Quantum bond vibrations in a C₁₄H₈ skeleton with three four-membered rings and one eight-membered ring

In a Su–Schrieffer–Heeger model without Coulomb terms, 14 π electrons in all, each of spin ½, move on 14 carbon atoms, bonded along 1–2–3–4–1, 2–6–7–8–9–10–11–12–5–6, 3–5, 7–14–13–8. The one-electron matrix h has −t on each of the 17 bonds, and each t is the coordinate of its own untruncated oscillator, with the potential (t − 1)²/κ and the quantum ω. In units of an unstrained bond's hopping, κ = 0.6 and ω = 0.05. Enclose the ground energy E, counted from the free oscillators' zero-point energy.

Bounds are rounded outwards (lower ones down, upper ones up), and both terms of a bond's energy are rounded so as to lower it. The tables' gaps come from the printed numbers.

At t = 1, det(x + h) = x²(x¹² − 17x¹⁰ + 104x⁸ − 283x⁶ + 344x⁴ − 164x² + 24). The occupied Hückel levels are −2.619, −2.178, −1.686, −1.309, −0.759, −0.513, 0, which give −18.128. A Lewis structure that doubles 1–4, 2–6, 3–5, 7–14, 8–13, 9–10, 11–12, at t = 1.6, gives E ≤ −7·2.6 = −18.2.

At any geometry the electrons' energy is at least −tr|X|, with X = h − μ, and tr|X| ≤ tr(A + XA⁻¹X)/2 for every matrix A > 0. That is quadratic in the t's, so H lies above a set of softened harmonic oscillators. For μ = 0 and a diagonal A, each atom adds −A/2. A bond gains −ct², with c the mean of 1/A on its two atoms, and its ground energy is −c/(1 − κc) + (ω/2)(√(1 − κc) − 1).
A = 2.2, as in McClelland's bound, gives E ≥ −14·1.1 − 17(0.625 + 0.0037) = −26.0879. Better, take A = 2 on the eight atoms with two bonds and 2.4 on the six atoms with three bonds:
five bonds of type 2–2: c = 1/2, 1 − κc = 7/10, energy −0.7143 − 0.0041
six bonds of type 2–3: c = 11/24, 1 − κc = 29/40, energy −0.6322 − 0.0038
six bonds of type 3–3: c = 5/12, 1 − κc = 3/4, energy −0.5556 − 0.0034
So E ≥ −(8·2 + 6·2.4)/2 − 5·0.7184 − 6·0.636 − 6·0.559 = −25.962.

From above, relaxing the bonds to t = 1 + κp, with p the bond order, moves the levels to −3.38, −2.83, −2.32, −1.77, −1.11, −0.80, −0.28, at an elastic cost of 3.456. From the unrounded levels, that determinant gives E ≤ −21.529, and mixing in states with one phonon and one electron–hole pair gives E ≤ −21.560 (40 ms). The unrounded levels' HOMO–LUMO gap goes from 0 to 0.558. The tables give upper minus lower bound relative to the upper bound's gain over Hückel, here 3.432. The choice A = |X|, with μ at the Fermi level, makes the inequality exact at one geometry. At the relaxed one its diagonal is 1.64, 1.85, 1.86, 1.63, 2.03, 2.03, 1.86, 1.92, 1.78, 1.74, 1.80, 1.71, 1.54, 1.59. The first two rows are worked above, and the last bound is a separate certificate with a full matrix A.
A | E ≥ | gap
a number | −26.0879 | 132%
by number of bonds | −25.962 | 128%
|X| with every t ≈ 1.32 | no bound: A is singular | undefined
|X| at the relaxed geometry | no bound: the oscillators are unstable | undefined
optimized (0.2 s) | −21.751 | 5.6%

The optimized A leaves frequencies of 0.05 to 0.88 times ω. Against the determinant it loses 0.222, 27% of that in the potential's minimum and 73% in zero-point energy, while the phonon admixture gains 0.031. Uncertified:
bonds | relaxed t | mean t in the lower bound
1–2 | 1.48 | 1.40
1–4 | 1.22 | 1.31
2–3 | 0.96 | 1.03
2–6 | 1.33 | 1.34
3–4 | 1.48 | 1.39
3–5 | 1.34 | 1.36
5–6 | 1.26 | 1.23
5–12 | 1.34 | 1.32
6–7 | 1.34 | 1.34
7–8 | 1.01 | 1.14
7–14 | 1.45 | 1.33
8–9 | 1.38 | 1.39
8–13 | 1.43 | 1.31
9–10 | 1.39 | 1.38
10–11 | 1.37 | 1.36
11–12 | 1.41 | 1.41
13–14 | 1.25 | 1.36

one change | range of relaxed t | E ≥, relaxed A | E ≥, optimized A | E ≤ | gap
ω = 0.03 | as above | unstable | −21.686 | −21.548 | 4.0%
ω = 0.3 | as above | unstable | −22.473 | −21.686 | 22%
ω = 0.5 | as above | unstable | −22.961 | −21.767 | 33%
ω = 1 | as above | unstable | −24.022 | −21.923 | 55%
κ = 0.1 | 1.00 to 1.08 | unstable | −18.777 | −18.694 | 15%
κ = 0.2 | 1.00 to 1.16 | unstable | −19.369 | −19.262 | 9.4%
κ = 0.3 | 0.99 to 1.24 | unstable | −19.959 | −19.833 | 7.4%
κ = 1.2 | 0.84 to 2.04 | unstable | −25.448 | −25.098 | 5.0%
κ = 1.5 | 0.75 to 2.36 | unstable | −27.341 | −26.937 | 4.6%